Local-energy lower bounds in the M = 0⁻ sector of charges −3, −2, +4 with masses 1, 2, 6 in a plane

Particles 1, 2 and 3 have charges −3, −2, +4 and masses 1, 2, 6, and move in a continuous plane, with 1/r potentials. With ħ = 1,
H = p₁²/2 + p₂²/4 + p₃²/12 − 12/r₁ − 8/r₂ + 6/r₁₂,
where r₁ and r₂ are measured from particle 3 and p₃ = −p₁ − p₂.
The M = 0⁻ sector has angular momentum 0 and odd parity under reflection. It has no s orbitals, so its continuum starts at E∞ = −192/7, the 2p energy of the pair (1, 3), whose reduced mass is 6/7. Bound the bottom E₁ of its spectrum from below without knowing any higher level, with gaps relative to the binding energy B = E∞ − E₁.

Bounds and the final range are rounded outwards (lower ends down, upper ends up). Gaps come from the printed numbers.

Barta's inequality. Every function of the sector is A times a function of r₁, r₂, r₁₂, with A = x₁y₂ − y₁x₂. Take φ = N exp(−S) with N = A, which needn't be normalizable. Writing ψ = φf gives ⟨H⟩ = ∫ |φ|² Σᵢ|∇ᵢf|²/(2mᵢ) + ⟨Hφ/φ⟩, so E₁ is at least the infimum of the local energy Hφ/φ = V + Σᵢ(ΔᵢS − |∇ᵢS|² + 2∇ᵢS·∇ᵢN/N)/(2mᵢ), as the kinetic energy annihilates N. The poles of the potential V cancel if S's slope in each distance is exactly that pair's reduced mass times its attraction, divided by ½ (in a plane) plus the order of N's zero where that pair meets, here (6/7) × 12/1.5, 1.5 × 8/1.5 and −(2/3) × 6/1.5. That gives S₀ = (48/7)r₁ + 8r₂ − (8/3)r₁₂ and, with θᵢ the angle at particle i,
Hφ/φ = −1136/21 + (128/7) cos θ₁ + (32/3) cos θ₂ − (64/7) cos θ₃.
This is least on a straight line, since a stationary triangle would need all three cosines' coefficients to share a strict sign. With particle 1, 2 or 3 in the middle it is −496/7, −1168/21 or −16, so E₁ ≥ −496/7. Dropping the repulsion and p₃² gives −544/9, which is better. From above, 126 Hylleraas terms give E₁ ≤ −32.259, which sets the scale B ≈ 4.830.

Cubic corrections. Take S = S₀ + P/(ℓ² + r₁² + r₂²) with ℓ = 0.4, where the cubic P leaves those slopes unchanged wherever two particles meet. Hφ/φ is concave in P, so the best P solves a convex problem. Its terms were dropped one at a time, always the one least missed on a sample of triangles. The table admits them in the reverse order, and gives the best bound so far:
term added | E₁ ≥ | gap/B
r₁₂² | −496/7 | 8.0
r₂(r₁² − r₁₂²) | −58.9 | 5.5
r₁³ | −50.7 | 3.8
r₂³ | −49.3 | 3.5
r₁₂³ | −48.6 | 3.4
r₁(r₂² − r₁₂²) | −47.6 | 3.2
[r₁r₂(r₁ + r₂ − r₁₂) + r₁₂(r₁² + r₂²)/2] | −42.5 | 2.1
r₁² | −41.42 | 1.9
r₂² | −40.59 | 1.7
r₁₂(r₁² − r₂²) | −40.53 | 1.7
With all the terms, ℓ = 0.08 gives −42.9, ℓ = 0.2 gives −41.49 and ℓ = 1 gives −42.5.

Certificates. Clearing denominators turns Hφ/φ − E into a polynomial of degree 11, and its Bernstein coefficients are checked to be nonnegative on boxes of size and shape that cover all triangles, however large. With P's coefficients rounded, which can cost a little,
P = 0.4r₁₂² − 2.1r₂(r₁² − r₁₂²) proves E₁ ≥ −59;
P = 0.8r₁₂² − 2r₁³ − r₂³ − r₂(r₁² − r₁₂²) proves E₁ ≥ −49.4;
P = 0.84r₁² + 0.89r₂² + 0.46r₁₂² − 4r₁³ − 4.1r₂³ − 1.7r₁₂³ − 2.9r₁(r₂² − r₁₂²) − 3r₂(r₁² − r₁₂²) + 2.9[r₁r₂(r₁ + r₂ − r₁₂) + r₁₂(r₁² + r₂²)/2] proves E₁ ≥ −40.7. On a few triangles, the local energy of S₀ compares as follows with that for the last P, whose three parts use the unrounded slopes:
r₁, r₂, r₁₂ | Hφ/φ for S₀ | S's three slopes | V | terms linear in S | quadratic term | Hφ/φ
0.1, 0.2, 0.2 | −42.5 | 7.11, 7.74, −0.998 | −130.00 | 149.95 | −47.38 | −27.43
0.1, 0.5, 0.6 | −16.0 | 7.44, 5.35, −0.0571 | −126.0 | 140.5 | −34.6 | −20.1
0.2, 0.1, 0.1 | −55.6 | 6.25, 8.16, −1.56 | −80.0 | 100.6 | −52.0 | −31.4
0.2, 0.3, 0.4 | −29.9 | 6.68, 6.80, −0.0787 | −71.7 | 73.2 | −38.9 | −37.4
0.2, 1, 1 | −42.7 | 7.17, 3.59, 0.590 | −62.0 | 66.2 | −36.4 | −32.2
0.3, 0.4, 0.5 | −34.6 | 5.84, 5.81, 0.430 | −48.0 | 42.7 | −33.8 | −39.1
0.4, 0.5, 0.1 | −70.9 | 5.55, 5.44, −1.64 | 14.000 | 0.352 | −39.536 | −25.184
0.5, 0.2, 0.4 | −46.5 | 3.56, 7.83, 0.272 | −49.00 | 49.94 | −31.46 | −30.52

What holds the cubic bound down at ℓ = 0.4. The dual optimum (uncertified) is a distribution over the triangles where Hφ/φ is least. Each row merges nearby triangles and shows the heaviest:
weight | r₁, r₂, r₁₂
61% | 0.308, 0.331, 0.522
12% | infinitely large, as 1.00 : 1.00 : ≈ 0 (flat)
11% | 0.147, 0.147, ≈ 0 (flat)
7% | 0.288, ≈ 0, 0.288 (flat)
6% | infinitely large, as ≈ 0 : 1.00 : 1.00 (flat)
3% | ≈ 0, 0.393, 0.393 (flat)
< 1% | all others

Higher degrees. Take S = S₀ + P/(ℓ² + r₁² + r₂²)ⁿ, with P of degree 2n + 1 and ℓ from a coarse scan:
n | coefficients | ℓ | E₁ ≥ | gap/B | seconds
1 | 10 | 0.4 | −40.53 | 1.7 | 0.6
2 | 40 | 0.4 | −33.44 | 0.24 | 3
3 | 98 | 0.4 | −32.43 | 0.035 | 30
So −32.43 ≤ E₁ ≤ −32.259. The binding energy lies between 4.830 and 5.002.